Orientation of 1-bromopropyne in 80 kV/cm and 6 GW/cm²

Treat 1-bromopropyne (SMILES CC#CBr) as a rigid symmetric top with B = 1.548 GHz. A static field of 80 kV/cm acts on its dipole of 1.26 D, and a nonresonant laser of 6 GW/cm², polarized along that field, acts on its polarizability anisotropy of 7.4 Å³ (B3LYP/def2-SVPD). The coupling is 0.5034 GHz per D·kV/cm and 0.3163 GHz per Å³·GW/cm². In units of B, rounded, with constants dropped and nuclear spin ignored,

H = J² − 32.8 cos θ − 9.07 cos²θ,

where θ is the angle between axis and field. The angular momentum J has projection M = 1 on the field and K = 3 on the axis. Bound the lowest energy E in this sector, and its ⟨cos θ⟩. All claims are about this model, not about experiment.

Bounds, including derived ones and the tabulated min U and max U, are rounded outwards (lower ones down, upper ones up). Slacks come from the printed numbers.

Put c = cos θ and write the state's θ dependence as (1 − c)(1 + c)²f(c). Then H takes f to −(1 − c²)f″ + (−2 + 8c)f′ + (12 − 32.8c − 9.07c²)f. Dropping the derivatives gives E ≥ −29.87, from c = 1. The field-free state f = 1 has ⟨c⟩ = 0.25 and ⟨c²⟩ = 1/6, so E ≤ 2.29.

For f = exp(∫W dc) the local energy is

U = 12 − 32.8c − 9.07c² + (−2 + 8c)W − (1 − c²)(W′ + W²),

and Barta's inequalities put E between its least and greatest values on [−1, 1]. The least is concave in W, so finding a good polynomial W is a convex problem.

W = 3.52 gives U = −7.4304 − 4.64c + 3.3204c², with minimum −9.0514 at c = 0.7.

W = 3.658 − 0.174c gives U ≈ −8.52296 − 1.91502c + 2.71469c² − 1.27298c³ + 0.03028c⁴, with minima −8.9657 at c = 0.61 and −8.9660 at c = 1.

W = 3.71 − 0.29679c + 0.074c² gives U ≈ −8.88731 − 0.472238c + 1.237826c² − 1.418257c³ + 0.631688c⁴ − 0.043925c⁵ + 0.005476c⁶, with minima −8.95328 at c = 0.43 and −8.95326 at c = 0.8.

In the table, Ritz's upper bound uses a polynomial f of one degree more than W. Degree 25 gives E ≤ −8.95219589, which is 11.2 below the field-free state's energy. Slack is the distance from min U up to that bound, relative to 11.2. The moments are those of the dual optimum, an uncertified distribution on the lowest points of U.

degree of W | min U | slack | max U | Ritz | ⟨c⟩ | ⟨c²⟩ | time
0 | −9.052 | 0.89% | 0.6 | −5.4 | 0.699 | 0.489 | 30 ms
1 | −8.966 | 0.12% | −2.5 | −8.07 | 0.691 | 0.503 | 50 ms
2 | −8.9533 | 0.0099% | −5.0 | −8.79 | 0.690 | 0.505 | 70 ms
3 | −8.95239 | 0.0017% | −6.4 | −8.934 | 0.690 | 0.505 | 100 ms
5 | −8.9522006 | 4.2×10⁻⁵% | −8.00 | −8.952113 | 0.690 | 0.505 | 200 ms

The state of degree 25 has ⟨c⟩ = 0.690 and ⟨c²⟩ = 0.505. Altogether −8.9522006 ≤ E ≤ −8.95219589, or about −13.86 GHz for 1-bromopropyne. Barta's lower bound is closer than Ritz's upper one in every row. The constant W = 32.8/8 would make U flat, and the bound exact, if the cos²θ coupling were W² ≈ 16.8 in place of 9.07.

E is concave in the coupling x = 32.8 of cos θ, with slope −⟨cos θ⟩. Lower bounds on either side (each from its own W), with the Ritz bound at x (rounded up), therefore enclose the slope. W of degree 0 gives E ≥ −6.97 at x = 29.8 and E ≥ −11.17 at 35.8, so (−6.97 + 8.95)/3 ≤ ⟨cos θ⟩ ≤ (−8.95 + 11.17)/3, or 0.660 ≤ ⟨cos θ⟩ ≤ 0.740. W of degree 1 gives E ≥ −6.909 at x = 29.8 and E ≥ −11.055 at 35.8, so (−6.909 + 8.952)/3 ≤ ⟨cos θ⟩ ≤ (−8.952 + 11.055)/3, or 0.681 ≤ ⟨cos θ⟩ ≤ 0.701. W of degree 5 gives E ≥ −8.883223 at x = 32.7 and E ≥ −9.021215 at 32.9, so (−8.883223 + 8.952195)/0.1 ≤ ⟨cos θ⟩ ≤ (−8.952195 + 9.021215)/0.1, or 0.68972 ≤ ⟨cos θ⟩ ≤ 0.69020. The mean dipole of 1-bromopropyne along the field is between 0.86904 and 0.86966 D.

Gaps and ratios use the printed bounds unless stated. Intermediate decimals and uncertified values are each rounded from full precision. The final lower bound is the table's at degree 5.